Sums of squares for a spin-½ chain with XIZ, ZIX, XZ, ZX and YY terms

Each site n ∈ ℤ has a spin ½, with Pauli matrices Xₙ, Yₙ, Zₙ, and

H = Σₙ [XₙZₙ₊₂ + ZₙXₙ₊₂ + 0.75 (XₙZₙ₊₁ + ZₙXₙ₊₁) − 1.5 YₙYₙ₊₁].

Bound the ground-state energy per site, e, by writing H as a constant plus squares.

Bounds are rounded outwards (lower ones down, upper ones up), but values after ≈ are rounded to the nearest. Gaps come from the printed numbers.

Term by term, e ≥ −5. Anticommuting terms do better, with a term shared among its translates where that helps: (Z₁X₃ + 0.375X₁Z₂ + 0.375X₂Z₃)² = 1.28125 and (X₁Z₃ + 0.75Z₁X₂ − 1.5Y₂Y₃)² = 3.8125, so e ≥ −√1.28125 − √3.8125 ≥ −3.085.

A square A†A has a nonnegative mean, and a Pauli string's lies in [−1, 1]. Write ≃ for equality once summed over translates.
A = 6 − 3Y₁Y₂ + 3Z₂X₃ + 4X₂Z₄ has A†A = 70 − 36Y₁Y₂ + 36Z₂X₃ + 48X₂Z₄ ≃ 70 − 36Y₁Y₂ + 36Z₁X₂ + 48X₁Z₃.
B = 6 − 3Y₁Y₂ + 3X₂Z₃ + 4Z₂X₄ has B†B = 70 − 36Y₁Y₂ + 36X₂Z₃ + 48Z₂X₄ ≃ 70 + 36X₁Z₂ − 36Y₁Y₂ + 48Z₁X₃.
The summand of H is then ≃ (1/48) A†A + (1/48) B†B − 35/12, so e ≥ −35/12 ≈ −2.9167.

A better choice:
C = 10 − iY₁ − 2iY₂ + 2iY₃ − X₂Z₃ − 2Y₂Y₃ + 5Z₂X₃ + X₃Z₄ − 3Y₃Y₄ + 2Z₃X₄ + 4Z₁X₃ + 4Z₃X₅ has C†C ≃ 185 − 32X₁Z₂ − 110Y₁Y₂ + 138Z₁X₂ + 12Z₁Z₂ + 4X₁X₃ + 8Y₁Y₃ + 160Z₁X₃ − 6Z₁Z₃ − 8X₁X₄ + 8Z₁Z₄.
D = 9 + iY₁ + iY₂ − 2iY₃ + 4X₂Z₃ − 3Y₂Y₃ − Z₂X₃ − Z₂Z₃ + 2X₃Z₄ − 2Y₃Y₄ + Z₃X₄ + 3X₁Z₃ + 3X₃Z₅ has D†D ≃ 141 − 4X₁X₂ + 102X₁Z₂ − 96Y₁Y₂ − 28Z₁X₂ − 10Z₁Z₂ − 4X₁X₃ + 108X₁Z₃ + 8Y₁Y₃ − 2Z₁X₃ + 2Z₁Z₃ + 6X₁X₄ − 6Z₁Z₄.
E = 4 + X₂Z₃ − Y₂Y₃ + X₃Z₄ + Z₃X₄ + X₁Z₃ − Y₁Y₃ + X₃Z₅ has E†E = 23 + 2X₁X₂ + 2Y₁Y₂ + 8X₂Z₃ − 8Y₂Y₃ − 2Z₂X₃ + 8X₃Z₄ + 2Y₃Y₄ + 8Z₃X₄ + 2Z₄Z₅ + 8X₁Z₃ − 8Y₁Y₃ − 2Z₁X₃ + 2X₂X₄ + 8X₃Z₅ + 2X₁X₄ ≃ 23 + 2X₁X₂ + 16X₁Z₂ − 4Y₁Y₂ + 6Z₁X₂ + 2Z₁Z₂ + 2X₁X₃ + 16X₁Z₃ − 8Y₁Y₃ − 2Z₁X₃ + 2X₁X₄.
The summand of H is then ≃ 0.00649 C†C + 0.0076 D†D + 0.0113 E†E − 2.53215 + 0.0078 X₁X₂ + 0.00168 X₁Z₂ − 0.0113 Y₁Y₂ − 0.00062 Z₁X₂ − 0.02448 Z₁Z₂ − 0.01816 X₁X₃ − 0.0016 X₁Z₃ − 0.02232 Y₁Y₃ − 0.0006 Z₁X₃ + 0.02374 Z₁Z₃ − 0.01628 X₁X₄ − 0.00632 Z₁Z₄, so e ≥ −2.66705, after subtracting the sizes of the leftover strings.

Matrix-product states of bond dimension χ give e ≤ −2.217 (χ = 2), −2.290 (χ = 4), −2.294 (χ = 8) and −2.295 (χ = 16 to 32). From its unrounded means, the best has ⟨C†C⟩ = 18, ⟨D†D⟩ = 13.5 and ⟨E†E⟩ = 3.46. With their weights these contribute 0.117 + 0.103 + 0.039 = 0.259 to its excess of about 0.372 over −2.66705, and the leftover strings the rest. The best product state found has −1.750, which puts the correlation energy at about 0.545. Gaps to −2.295 below are fractions of that.

A semidefinite program finds the best squares built from all strings, of limited length, in a window of sites, with leftover terms of H bounded by their size:

most factors | most sites spanned | window | strings | e ≥ | gap | time
1 | 1 | 4 | 13 | −4.321 | 372% | 0.02 s
1 | 1 | 12 | 37 | −4.321 | 372% | 0.03 s
2 | 2 | 4 | 40 | −2.824 | 97% | 0.02 s
2 | 2 | 10 | 112 | −2.507 | 39% | 0.1 s
2 | 3 | 6 | 100 | −2.454 | 29% | 0.1 s
3 | 3 | 4 | 112 | −2.824 | 97% | 0.07 s
3 | 3 | 6 | 208 | −2.427 | 24% | 0.6 s
2 | 3 | 10 | 184 | −2.400 | 19% | 0.8 s
3 | 3 | 8 | 304 | −2.376 | 15% | 4 s
3 | 4 | 6 | 397 | −2.427 | 24% | 3 s

So −2.376 ≤ e ≤ −2.295. The lower bound comes from the row (3, 3, 8), by a separate certificate that is not printed.

uncertified mean | best row's optimum | trial state
XₙZₙ₊₂ | −0.441 | −0.431
ZₙXₙ₊₂ | −0.441 | −0.431
XₙZₙ₊₁ | −0.480 | −0.503
ZₙXₙ₊₁ | −0.480 | −0.503
YₙYₙ₊₁ | 0.515 | 0.453
XₙXₙ₊₁ | 0.209 | 0.239
ZₙZₙ₊₁ | 0.209 | 0.239
XₙXₙ₊₂ | 0.196 | 0.239
YₙYₙ₊₂ | 0.438 | 0.338